Closed-form bounds for 2-phenylnaphthalene in the Hubbard model

The molecule is C₁₆H₁₂, with the SMILES c1ccc(-c2ccc3ccccc3c2)cc1. Its 16 carbons, numbered in that order, have one π orbital each, and the 18 bonds are 1–2–…–14, 15–16, 1–16, 4–15, 5–14 and 8–13. The Hamiltonian is H = −t Σ hᵢⱼ + U Σ nᵢ↑nᵢ↓, where hᵢⱼ = Σσ (c†ᵢσ cⱼσ + h.c.) hops along a bond. Here t = 1 and U = 4, so energies are in units of t.

We bracket E₀, the lowest energy of this finite lattice model with 16 π electrons, from the bond graph and its spectrum. Working figures are rounded, while bounds come from interval arithmetic.

Bounds are rounded outwards (lower ones down, upper ones up), and working figures to the nearest. Gaps and percentages come from the printed bounds, and a percentage after “at least” is rounded down.

The graph is bipartite, with the eight atoms 1, 3, 5, 7, 9, 11, 13 and 15 on one sublattice and eight on the other, so by Lieb's theorem the ground state has spin 0. Its adjacency matrix A has no zero eigenvalues, and the eigenvalues are ±x, where y = x² solves y⁸ − 18y⁷ + 129y⁶ − 478y⁵ + 999y⁴ − 1203y³ + 811y² − 277y + 36 = 0. So x = 2.3825, 2.1042, 1.6567, 1.3340, 1.1809, 1, 0.8113 and 0.5652. Dropping the repulsion gives E₀ ≥ −2Σx ≥ −22.070.

At half filling the repulsion equals 2Σ(nᵢ − 1)². Give each atom all of its repulsion and half of each hop. Its d neighbours act as one orbital with hopping √d/2, so that star's lowest energy is 1 − √(1 + d). With 12 of degree 2 and four of degree 3, E₀ ≥ −12×0.7321 − 4×1.0000 = −12.7852.

Langer and Mattis's bound splits H − 16 by spin, into two copies of Tσ + Σsᵢ(nᵢσ − ½), where Tσ is one spin's hopping and sᵢ = 2nᵢ,−σ − 1 = ±1 is conserved. With s the diagonal matrix of those signs, each is at least −½tr√(A² + 1 − (As + sA)). Changing sign on one sublattice reverses only the last term, so by concavity it can be dropped:
E₀ ≥ 16 − tr√(A² + 1) ≈ 16 − 2(2.5839 + 2.3297 + 1.9351 + 1.6672 + 1.5474 + 1.4142 + 1.2877 + 1.1487) = −11.8278, and the certified bound is E₀ ≥ −11.828.

For upper bounds, let the two spins fill the negative levels of −A with opposite staggered potentials ±Δ. At Δ = 1.5, with ω = √(x² + Δ²), each eigenvalue ±x contributes −x²/ω to the hopping energy and Δ/ω to the total staggered moment.

x | eigenvalues | ω | x²/ω | Δ/ω
2.3825 | 2 | 2.8154 | 2.0162 | 0.5328
2.1042 | 2 | 2.5841 | 1.7134 | 0.5805
1.6567 | 2 | 2.2349 | 1.2281 | 0.6712
1.3340 | 2 | 2.0074 | 0.8865 | 0.7472
1.1809 | 2 | 1.9091 | 0.7305 | 0.7857
1.0000 | 2 | 1.8028 | 0.5547 | 0.8320
0.8113 | 2 | 1.7053 | 0.3860 | 0.8796
0.5652 | 2 | 1.6030 | 0.1993 | 0.9357

The hopping energy is −15.4294, and the moment per atom is m = 0.74559. Each atom's double occupancy is (1 − mᵢ²)/4, and uneven moments only lower the total, so this spin-density wave's repulsion is at most 16(1 − m²) ≈ 7.1055, and E₀ ≤ −8.323. A self-consistent unrestricted determinant reaches −8.343, with |n↑ − n↓| = 0.77 (7, 9, 12, 14), 0.76 (1, 2, 3, 6, 10, 11, 15, 16), 0.68 (4, 5) and 0.67 (8, 13) on the atoms in brackets.

A product of singlets puts the six-electron ground state on the hexagons {1, 2, 3, 4, 15, 16} and {5, 6, 7, 8, 13, 14} (at most −3.6687 each) and the two-electron one on 9–10 and 11–12 (2 − √8 = −0.8284 each). The other four bonds average to zero, so E₀ ≤ −8.994.

With the product of singlets, −11.828 ≤ E₀ ≤ −8.994, a gap of 32% of that state's binding energy from separate atoms. A matrix-product state of bond dimension 200 reaches −10.334, so at least 47% of that gap is on the upper side. Redoing the closed-form constructions at other U, with Δ retuned (to 0, the free determinant, for U ≤ 2), gives:

U | E₀ ≥ | ≤ spin-density wave | ≤ product of singlets | gap to the best of these
0.5 | −20.180 | −20.069 | −18.081 | 0.55%
1 | −18.505 | −18.069 | −16.325 | 2.4%
2 | −15.721 | −14.069 | −13.290 | 12%
8 | −7.621 | −4.404 | −5.040 | 51%
16 | −4.273 | −2.237 | −2.613 | 64%